Rabi-coupled bosons on the stacked honeycomb lattice at filling 1

Each site of the infinite stacked honeycomb lattice (honeycomb layers directly above one another) holds any number of bosons a and b, with n = n_a + n_b. A site has 3 in-plane bonds and 2 interlayer bonds.
H = −Σ_in-plane K_ij − 2 Σ_interlayer K_ij + Σ u_i, with K_ij = a_i†a_j + b_i†b_j + h.c. and u = 3n_a(n_a − 1) + 3n_b(n_b − 1) + 12n_a n_b − (3/2)(a†b + b†a).
Bound e, the lowest energy per site at mean density ⟨n⟩ = 1.

Bounds and percentage ranges are rounded outwards (lower ends down, upper ends up). Gaps and other percentages come from the printed numbers.

Anderson's bound writes H as a sum of overlapping cluster Hamiltonians h, each at least its lowest level. A chemical potential handles the density: replacing u by v = u + 1.3n shifts e by 1.3. Each h conserves N = Σ n, so small N can be diagonalized (levels at or near the minimum are rounded down, to certified floors). For the tail of large N, h is bounded by a sum of one-site floors, since ±K_ij ≤ n_i + n_j, and minimizing over the composition, with a†b + b†a ≤ n, gives u ≥ 3n² − (9/2)n.
An in-plane bond has h = −K₁₂ + (1/7)(v₁ + v₂). On |b, b⟩, |a, b⟩, |a, a⟩, |b², 0⟩, |ab, 0⟩, |a², 0⟩ (symmetrized) it is [13/35, −(3/14)√2, 0, −2, 0, 0; −(3/14)√2, 13/35, −(3/14)√2, 0, −2, 0; 0, −(3/14)√2, 13/35, 0, 0, −2; −2, 0, 0, 43/35, −(3/14)√2, 0; 0, −2, 0, −(3/14)√2, 73/35, −(3/14)√2; 0, 0, −2, 0, −(3/14)√2, 43/35]. For N = 0…5 the lowest levels are 0, −1.029, −1.5486, −1.538, −1.079, −0.231. For whole n the floor is (3/7)n² − (51/35)n ≥ 0.7n − 183/70 on each end, so h ≥ 0.7N − 183/35, which is at least −1.0286 from N = 6 on.
An interlayer bond has 2 times the h of an in-plane bond.
So e ≥ −1.3 + 3/2 × (−1.5486) − 3.0972 ≥ −6.721.

Trial states bound e from above. The best Gutzwiller product of one-site states that was found has probabilities P(0), P(1), … ≈ 0.247, 0.531, 0.198, 0.023, 0.001, <0.001, … with |⟨a⟩| = 0.67 and |⟨b⟩| = 0.67. From its unrounded amplitudes, on-site energy 0.769 and hopping −6.204 give e ≤ −5.435. Products of clusters of 2 sites, holding 1/2 of the interlayer bonds, give −5.473. Those of 3 sites, holding 2/3 of the interlayer bonds, give −5.488.

In the table, a cluster's bonds first have equal weights within a class, each with its share of its ends. Then each u, n and bond gets its own weight. The chemical potential is optimized for every entry. Sectors up to the listed N are certified one by one, on symmetric states, which hold the lowest level by Perron–Frobenius. Gaps from the reweighted bounds to −5.488 are relative to T = 6.21, the size of the hopping energy in the cluster product.
clusters | sites | N ≤ | states in the largest sector | e ≥ (equal) | e ≥ (reweighted) | gap | seconds
bonds | 2, 2 | 18 | 670 | −6.720 | −6.720 | 20% | 0.5
pairs of adjacent bonds of one class | 3, 3 | 10 | 1547 | −6.280 | −6.260 | 12% | 0.4
4-rings | 4 | 12 | 12660 | −6.082 | −6.082 | 9.6% | 0.7

At the optimum the 4-site cluster has N = 4, and P(n) ≈ 0.218, 0.578, 0.192, 0.012, <0.001, …, against 0.244, 0.536, 0.197, 0.022, 0.001, <0.001, … in the cluster product. Thus −6.082 ≤ e ≤ −5.488, and the Gutzwiller bound is too high by 0.85% to 11% of T.

With the hopping scaled by s, using reweighted pairs of adjacent bonds of one class:
s | e ≥ | Gutzwiller e ≤
1/4 | −1.947 | −1.552
1/2 | −3.148 | −2.545
3/4 | −4.650 | −3.924
5/4 | −7.919 | −7.020
3/2 | −9.605 | −8.654
2 | −13.020 | −11.998
As e is concave in s, the true hopping energy at s = 1 is at least (−13.02 + 5.488)/1 = −7.532 and at most (−5.488 + 1.947)/0.75 < −4.721.